Charge transfer with four strictly correlated electrons on 8 sites of a simple cubic lattice

A finite lattice model has four electrons, at most one per site. The sites are A (0,0,0), B (0,0,1), C (3,0,0), D (3,0,1), E (2,0,2), F (3,0,2), G (4,0,2), H (3,1,2). The screened pair energy 120 exp(−r/3)/r is rounded to w = 86, 53, 31, 25, 17, 15, 13, 12, 10, 9, 7, 6 at squared distances r² = 1, 2, 4, 5, 8, 9, 10, 11, 13, 14, 17, 20. For 0 ≤ x ≤ 0.7 the mean occupations are ρ = A 0.2 + x, B 0.3, C 0.3, D 0.6, E 1 − x, F 0.8 − x, G 0.3 + x, H 0.5. A plan is a mixture of configurations (lists of occupied sites) with these means, and V(x) is the least mean repulsion of any plan.

The pair energies are
   B  C  D  E  F  G  H
A 86 15 13 17 10  6  9
B    13 15 25 13  7 12
C       86 25 31 25 25
D          53 86 53 53
E             86 31 53
F                86 86
G                   53

Lower bounds. For a potential u on the sites, let c be the least of repulsion minus summed u over the 70 configurations. Averaging over a plan gives V(x) ≥ c + Σ u_i ρ_i(x), a line of slope u_A + u_G − u_E − u_F. Each u below is optimal at the stated x, and a configuration that attains c is in brackets.
1. At x = 0, u = (0, 13, 45, 130, 139, 195, 100, 126) has c = 265 − 464 = −199 (ADEF) and Σuρ = 483.4 − 234x, so V ≥ 284.4 − 234x.
2. At x = 0.7, u = (33, 35, 0, 54, 28, 82, 40, 42) has c = 168 − 150 = 18 (ABCF) and Σuρ = 176.1 − 37x, so V ≥ 194.1 − 37x.
3. Lines 1 and 2 cross at x ≈ 0.46, where u = (0, 6, 43, 126, 108, 187, 117, 122) has c = 173 − 351 = −178 (ADEG) and Σuρ = 444 − 178x, so V ≥ 266 − 178x.
4. Lines 1 and 3 cross at x ≈ 0.33, where u = (0, 7, 43, 127, 131, 190, 98, 123) has c = 265 − 448 = −183 (ADEF) and Σuρ = 465.1 − 223x, so V ≥ 282.1 − 223x.
5. Lines 2 and 3 cross at x ≈ 0.51, where u = (33, 37, 0, 56, 38, 92, 47, 52) has c = 208 − 209 = −1 (ABFG) and Σuρ = 203 − 50x, so V ≥ 202 − 50x.
6. Lines 1 and 4 cross at x ≈ 0.21, where u = (0, 11, 43, 127, 135, 190, 98, 123) has c = 265 − 452 = −187 (ADEF) and Σuρ = 470.3 − 227x, so V ≥ 283.3 − 227x.
7. Lines 3 and 4 cross at x ≈ 0.36, where u = (0, 7, 43, 127, 111, 190, 118, 123) has c = 173 − 356 = −183 (ADEG) and Σuρ = 451.1 − 183x, so V ≥ 268.1 − 183x.
8. Lines 2 and 5 cross at x ≈ 0.61, where u = (33, 35, 0, 54, 29, 83, 40, 43) has c = 168 − 151 = 17 (ABCF) and Σuρ = 178.4 − 39x, so V ≥ 195.4 − 39x.
9. Lines 1 and 6 cross at x ≈ 0.16, where u = (0, 12, 44, 128, 137, 192, 99, 124) has c = 265 − 457 = −192 (ADEF) and Σuρ = 475.9 − 230x, so V ≥ 283.9 − 230x.
10. Lines 3 and 7 cross at x = 0.42, where u = (0, 7, 43, 127, 110, 189, 118, 123) has c = 173 − 355 = −182 (ADEG) and Σuρ = 449.3 − 181x, so V ≥ 267.3 − 181x.
11. Lines 1 and 9 cross at x ≈ 0.13, where u = (0, 12, 45, 129, 138, 194, 100, 125) has c = 265 − 461 = −196 (ADEF) and Σuρ = 480.2 − 232x, so V ≥ 284.2 − 232x.

Upper bounds. At both ends, and wherever the highest line changes, a plan attains it:
x = 0: 0.3 CEFH + 0.2 ADEF + 0.2 BDEF + 0.2 DEGH + 0.1 BEFG costs 0.3·306 + 0.2·265 + 0.2·278 + 0.2·296 + 0.1·248 = 284.4.
Lines 1 and 11, x = 0.2/2 = 0.1: 0.3 ADEF + 0.3 DEGH + 0.1 BCEF + 0.1 BCFH + 0.1 BEFG + 0.1 CEFH costs 0.3·265 + 0.3·296 + 0.1·193 + 0.1·180 + 0.1·248 + 0.1·306 = 261.
Lines 11 and 9, x = 0.3/2 = 0.15: 0.35 DEGH + 0.25 ADEF + 0.15 BCEF + 0.15 BCFH + 0.1 AEFG costs 0.35·296 + 0.25·265 + 0.15·193 + 0.15·180 + 0.1·236 = 249.4.
Lines 9 and 6, x = 0.6/3 = 0.2: 0.3 ADEF + 0.2 BCFH + 0.2 DEGH + 0.1 AEFG + 0.1 BDEG + 0.1 CEGH costs 0.3·265 + 0.2·180 + 0.2·296 + 0.1·236 + 0.1·184 + 0.1·212 = 237.9.
Lines 6 and 4, x = 1.2/4 = 0.3: 0.3 ADEG + 0.3 BCFH + 0.2 DEGH + 0.1 ADEF + 0.1 AEFG costs 0.3·173 + 0.3·180 + 0.2·296 + 0.1·265 + 0.1·236 = 215.2.
Lines 4 and 7, x = 14/40 = 0.35: 0.4 ADEG + 0.3 BCFH + 0.15 DEGH + 0.1 AEFG + 0.05 ADFH costs 0.4·173 + 0.3·180 + 0.15·296 + 0.1·236 + 0.05·257 = 204.05.
Lines 7 and 10, x = 0.8/2 = 0.4: 0.4 ADEG + 0.2 BCFH + 0.1 ADFH + 0.1 AEGH + 0.1 BCFG + 0.1 DEGH costs 0.4·173 + 0.2·180 + 0.1·257 + 0.1·169 + 0.1·175 + 0.1·296 = 194.9.
Lines 10 and 3, x = 1.3/3 = 13/30: 0.4 ADEG + 2/15 ADFH + 2/15 BCFH + 0.1 AEGH + 0.1 BCFG + 1/15 BDGH + 1/15 CEGH costs 0.4·173 + (2/15)·257 + (2/15)·180 + 0.1·169 + 0.1·175 + (1/15)·193 + (1/15)·212 = 2833/15.
Lines 3 and 5, x = 64/128 = 0.5: 0.4 ADEG + 0.2 ADGH + 0.2 BCFH + 0.1 AEGH + 0.1 BCFG costs 0.4·173 + 0.2·187 + 0.2·180 + 0.1·169 + 0.1·175 = 177.
Lines 5 and 8, x = 6.6/11 = 0.6: 0.4 ADEG + 0.2 ADGH + 0.2 BCGH + 0.1 ABFG + 0.1 ACFH costs 0.4·173 + 0.2·187 + 0.2·135 + 0.1·208 + 0.1·176 = 172.
Lines 8 and 2, x = 1.3/2 = 0.65: 0.35 ADGH + 0.25 ADEG + 0.15 BCGH + 0.1 ABFG + 0.1 ACEG + 0.05 ABCF costs 0.35·187 + 0.25·173 + 0.15·135 + 0.1·208 + 0.1·119 + 0.05·168 = 170.05.
x = 0.7: 0.4 ADGH + 0.2 ACEG + 0.1 ABDG + 0.1 ABFG + 0.1 ADEG + 0.1 BCGH costs 0.4·187 + 0.2·119 + 0.1·180 + 0.1·208 + 0.1·173 + 0.1·135 = 168.2.
Mixing neighbouring plans attains it in between, so V is exact throughout. Its greatest sag below its end-to-end chord is 24.4, and relative to that the largest gap was 30% with 2 lines, 5.4% with 3, 5.2% with 4, 1.5% with 5, 1.3% with 6, 0.53% with 7 or 8 and 0.20% with 9 or 10.

At a kink two potentials are optimal, so their difference stops a combination of counts n from fluctuating:
x | slope | in every optimal plan
0.1 | −234 → −232 | n(ACG) = 1
0.15 | −232 → −230 | n(AB) − n(F) = 0
0.2 | −230 → −227 | n(A) − n(EF) = −1
0.3 | −227 → −223 | n(BE) = 1
0.35 | −223 → −183 | n(G) − n(E) = 0
0.4 | −183 → −181 | n(EF) = 1
13/30 | −181 → −178 | n(AC) − n(EF) = 0
0.5 | −178 → −50 | 103n(A) + 101n(B) + 27n(C) − 25n(F) = 103, and also n(AB) = 1
0.6 | −50 → −39 | 9n(AC) + 7n(BD) + 2n(G) = 18, and also n(ACG) = 2
0.65 | −39 → −37 | n(EFH) = 1
For any bias b between −178 and −50, V(x) − bx is least at x = 0.5.